Casimir bounds for Mn₁₀ as a 10-site fragment of the face-centred cubic lattice

Sites 1, 3, 5, 6, 7, 8, 10 are Mn³⁺ (s = 2); sites 2, 4, 9 are Mn⁴⁺ (s = 3/2). H = Σ J Sᵢ·Sⱼ over 21 bonds (model values, cm⁻¹):
J = 60 on 1–2, 2–3, 4–5, 4–6, 8–9, 9–10
J = 30 on 1–4, 2–5, 4–7, 4–8, 6–9
J = 6 on 1–5, 3–7, 6–8, 7–10
J = 4 on 1–3, 3–5, 5–7, 6–7, 6–10, 8–10
Bound E₀, the lowest of its 5,000,000 energies, by splitting H into solvable pieces.

Bounds are rounded outwards (lower ones down, upper ones up). Gaps, the slack and its shares come from the printed numbers.

If H is a sum of pieces, E₀ is at least the sum of their lowest eigenvalues. S(A) sums the spins on the sites A, so S(A)² = Σ s(s+1) + 2Σ Sᵢ·Sⱼ. Two such spins of sizes a and b, coupled to c (written a ⊗ b → c), have S(A)·S(B) = [c(c+1) − a(a+1) − b(b+1)]/2. Images are under (1 8)(2 9)(3 10)(5 6).

Minimizing each bond, E₀ ≥ −6×60×(3/2)×(2 + 1) − 6×4×2×(2 + 1) − 5×30×(3/2)×(2 + 1) − 4×6×2×(2 + 1) = −2583. That would need S₇·S(3,4,5,6,10) = −4×6 − 4.5 = −28.5, below its minimum −21.

A star is a site with some of its neighbours. A linear program shares the couplings among stars:
  30 S₄·S(1,5,6,7,8) ≥ −30×(3/2)×(10 + 1) = −495
  4 S₅·S(1,3,4,7) ≥ −4×2×(15/2 + 1) = −68; likewise S₆·S(4,7,8,10)
  2 S₁·S(2,3,5) ≥ −2×2×(11/2 + 1) = −26; likewise S₈·S(6,9,10)
  30 S₂·S(1,3,5) ≥ −30×(3/2)×(6 + 1) = −315; likewise S₉·S(6,8,10)
  2 S₃·S(1,2,7) ≥ −2×2×(11/2 + 1) = −26; likewise S₁₀·S(7,8,9)
  28 S₂·S(1,3) ≥ −28×(3/2)×(4 + 1) = −210; likewise S₉·S(8,10)
  26 S₄·S(5,6) ≥ −26×(3/2)×(4 + 1) = −195
  4 S₇·S(3,10) ≥ −4×2×(4 + 1) = −40
Pairs in several pieces get their full J: 30 + 28 + 2 = 60 on 1–2, 2–3; 2×2 = 4 on 1–3; 4 + 2 = 6 on 1–5, 3–7; 30 + 26 + 4 = 60 on 4–5 (and pairs equivalent by symmetry). So E₀ ≥ −495 − 2×68 − 2×26 − 2×315 − 2×26 − 2×210 − 195 − 40 = −2020. No weights do better: ⟨Sᵢ·Sⱼ⟩ = −3.625 on 1–2, 8–9; −4.125 on 1–3, 8–10; −3 on 1–4, 2–5, 4–7, 4–8, 6–9; −5.25 on 1–5, 6–8; −3.875 on 2–3, 9–10; −4 on 3–5, 5–7, 6–7, 6–10; −5 on 3–7, 7–10; −3.75 on 4–5, 4–6 obeys all such inequalities at this energy. But it makes S(1,2,3,5)² = 21.75 + 2×(−3.625 − 4.125 − 5.25 − 3.875 − 3 − 4) = −26, below its minimum 0.75.

Adding triangles and tetrahedra:
  22 S₄·S(1,5,6,7,8) ≥ −22×(3/2)×(10 + 1) = −363
  6 S₄·S(1,5,6,8) ≥ −6×(3/2)×(8 + 1) = −81
  2 S(1,2,3,5)² ≥ 2×(1/2)×(3/2) = 1.5; likewise S(6,8,9,10)²
  26 S₂·S(1,3,5) ≥ −26×(3/2)×(6 + 1) = −273; likewise S₉·S(6,8,10)
  S(1,4,5)² ≥ (1/2)×(3/2) = 0.75; likewise S(4,6,8)²
  30 S₂·S(1,3) ≥ −30×(3/2)×(4 + 1) = −225; likewise S₉·S(8,10)
  26 S₄·S(5,6) ≥ −26×(3/2)×(4 + 1) = −195
  2 S(4,5,7)² ≥ 2×(1/2)×(3/2) = 1.5; likewise S(4,6,7)²
  6 S₇·S(3,10) ≥ −6×2×(4 + 1) = −60
Pairs in several pieces get their full J: 30 + 26 + 4 = 60 on 1–2, 2–3; 22 + 6 + 2 = 30 on 1–4; 4 + 2 = 6 on 1–5; 26 + 4 = 30 on 2–5; 26 + 22 + 6 + 4 + 2 = 60 on 4–5; 22 + 2×4 = 30 on 4–7 (and pairs equivalent by symmetry). Subtract the squares' s(s+1) terms, 10×3.75 + 24×6 = 181.5. So E₀ ≥ −363 − 81 + 2×1.5 − 2×273 + 2×0.75 − 2×225 − 195 + 2×1.5 − 60 − 181.5 = −1869. Bicliques such as S(1,5)·S(2,3,4) gain nothing.

S(A)², S(B)² and S(A)·S(B) commute, so mixed pieces are solvable too, bonded or not:
  30 S₄·S(1,5,6,7,8) + 2.5 S(1,5,6,7,8)² is least at 3/2 ⊗ 9 → 15/2: 30×(−15) + 2.5×90 = −225
  30 S₂·S(1,3,5) + 2.5 S(1,3,5)² is least at 3/2 ⊗ 6 → 9/2: 30×(−10.5) + 2.5×42 = −210 [2 images]
  −5 S₁·S(3,7) + 2.5 S(3,7)² is least at 2 ⊗ 2 → 4: −5×4 + 2.5×6 = −5 [2 images]
  30 S₂·S(1,3) + 2 S(1,3)² is least at 3/2 ⊗ 4 → 5/2: 30×(−7.5) + 2×20 = −185 [2 images]
  30 S₄·S(5,6) − 2.5 S(5,6)² is least at 3/2 ⊗ 4 → 5/2: 30×(−7.5) − 2.5×20 = −275
  −S₅·S(3,7) + 0.5 S(3,7)² is least at 2 ⊗ 2 → 4: −4 + 0.5×6 = −1 [2 images]
  −4 S₁·S₅ ≥ −4×2×2 = −16; likewise S₆·S₈
  −5 S₁·S₆ ≥ −5×2×2 = −20; likewise S₅·S₈
  −5 S₁·S₈ ≥ −5×2×2 = −20
Pairs in several pieces get their full J: 2×30 = 60 on 1–2, 2–3, 4–5; 5 + 4 − 5 = 4 on 1–3; 2×5 − 4 = 6 on 1–5; 5 − 5 = 0 on 1–6, 1–7, 1–8, 5–6; 5 − 1 = 4 on 3–5, 5–7; 5 + 1 = 6 on 3–7 (and pairs equivalent by symmetry). Subtract the squares' s(s+1) terms, 42.5×6 = 255. So E₀ ≥ −225 − 2×210 − 2×5 − 2×185 − 275 − 2×1 − 2×16 − 2×20 − 20 − 255 = −1649.

Any state's mean energy bounds E₀ from above. A collinear state with 2, 4, 9 down frustrates 1–3, 1–5, 3–5, 3–7, 5–7, 6–7, 6–8, 6–10, 7–10, 8–10 and gives −6×180 − 5×90 + 6×16 + 4×24 = −1338. In a coupled state Sᵢ acts as gᵢS(A) (projection theorem), with g = 1 at first. Joining A to B adds the energy K times the product S(A)·S(B), where K = Σ J gᵢgⱼ over the bonds between them:
  Align S(1,3,5) to 6: g = 1/3, inner bonds 2×4×4 + 6×4 = 56.
  Align S(6,8,10) to 6: g = 1/3, inner bonds 6×4 + 2×4×4 = 56.
  S(1,3,5) with S₂, 6 ⊗ 3/2 → 9/2: product (24.75 − 42 − 3.75)/2 = −10.5, K = 2×60×(1/3) + 30×(1/3) = 50, energy −525; g scales by (42 − 10.5)/24.75 = 14/11 and −3/11.
  S(6,8,10) with S₉, 6 ⊗ 3/2 → 9/2: product (24.75 − 42 − 3.75)/2 = −10.5, K = 30×(1/3) + 2×60×(1/3) = 50, energy −525; g scales by (42 − 10.5)/24.75 = 14/11 and −3/11.
  S(1,2,3,5) with S(6,8,9,10), 9/2 ⊗ 9/2 → 9: product (90 − 24.75 − 24.75)/2 = 20.25, K = 0, energy 0; g scales by 1/2 and 1/2.
  S(1,2,3,5,6,8,9,10) with S₇, 9 ⊗ 2 → 10: product (110 − 90 − 6)/2 = 7, K = 2×6×(7/33) + 2×4×(7/33) = 140/33, energy 980/33; g scales by (90 + 7)/110 = 97/110 and 13/110.
  S(1,2,3,5…10) with S₄, 10 ⊗ 3/2 → 17/2: product (80.75 − 110 − 3.75)/2 = −16.5, K = 2×30×(679/3630) + 2×60×(679/3630) + 30×(13/110) = 4503/121, energy −13509/22.
So E₀ ≤ 2×56 − 2×525 + 980/33 − 13509/22 < −1522.3, with S = 17/2.

method | certified E₀ | relative gap to −1575.8
21 bonds | ≥ −2583.0 | 64%
+ 156 stars | ≥ −2020.0 | 28%
+ 16 triangles and tetrahedra | ≥ −1869.0 | 19%
+ 29 bicliques | ≥ −1869.0 | 19%
15 pieces as above | ≥ −1649.0 | 4.6%
best mixed pieces found (1 s) | ≥ −1629.3 | 3.4%
SDP, ⟨O†O⟩ ≥ 0 for O linear in the spins (25 moments, <0.1 s) | ≥ −2137.6 | 36%
SDP, O quadratic (560 moments, 0.5 s) | ≥ −1580.5 | 0.30%
collinear | ≤ −1338.0 | 15%
coupled | ≤ −1522.3 | 3.4%
matrix-product state (80 multiplets kept, S = 15/2, 2 s) | ≤ −1575.8 | 0

Uncertified ⟨Sᵢ·Sⱼ⟩, averaged over images, in the matrix-product state (coupled state in brackets): −3.60 (−3.50) on 1–2, 3.73 (4.00) on 1–3, −2.93 (−3.09) on 1–4, 3.89 (4.00) on 1–5, −3.61 (−3.50) on 2–3, −2.93 (−3.50) on 2–5, 3.44 (4.00) on 3–5, −1.57 (1.48) on 3–7, −3.51 (−3.09) on 4–5, −0.94 (−1.95) on 4–7, 0.56 (1.48) on 5–7. The last split's slack, −1575.8 + 1649 = 73.2, divides among its pieces by how far their means in that state (from unrounded correlations) exceed their minima:
piece | mean | minimum | share with images
−5 S₁·S(3,7) + 2.5 S(3,7)² | 2.8 | −5 | 21%
30 S₂·S(1,3) + 2 S(1,3)² | −177.2 | −185 | 21%
30 S₄·S(5,6) − 2.5 S(5,6)² | −260.3 | −275 | 20%
30 S₂·S(1,3,5) + 2.5 S(1,3,5)² | −203.8 | −210 | 17%
30 S₄·S(1,5,6,7,8) + 2.5 S(1,5,6,7,8)² | −218.6 | −225 | 9%
−S₅·S(3,7) + 0.5 S(3,7)² | 0.4 | −1 | 4%
−5 S₁·S₆ | −18.6 | −20 | 4%
−5 S₁·S₈ | −18.0 | −20 | 3%
−4 S₁·S₅ | −15.57 | −16 | 1%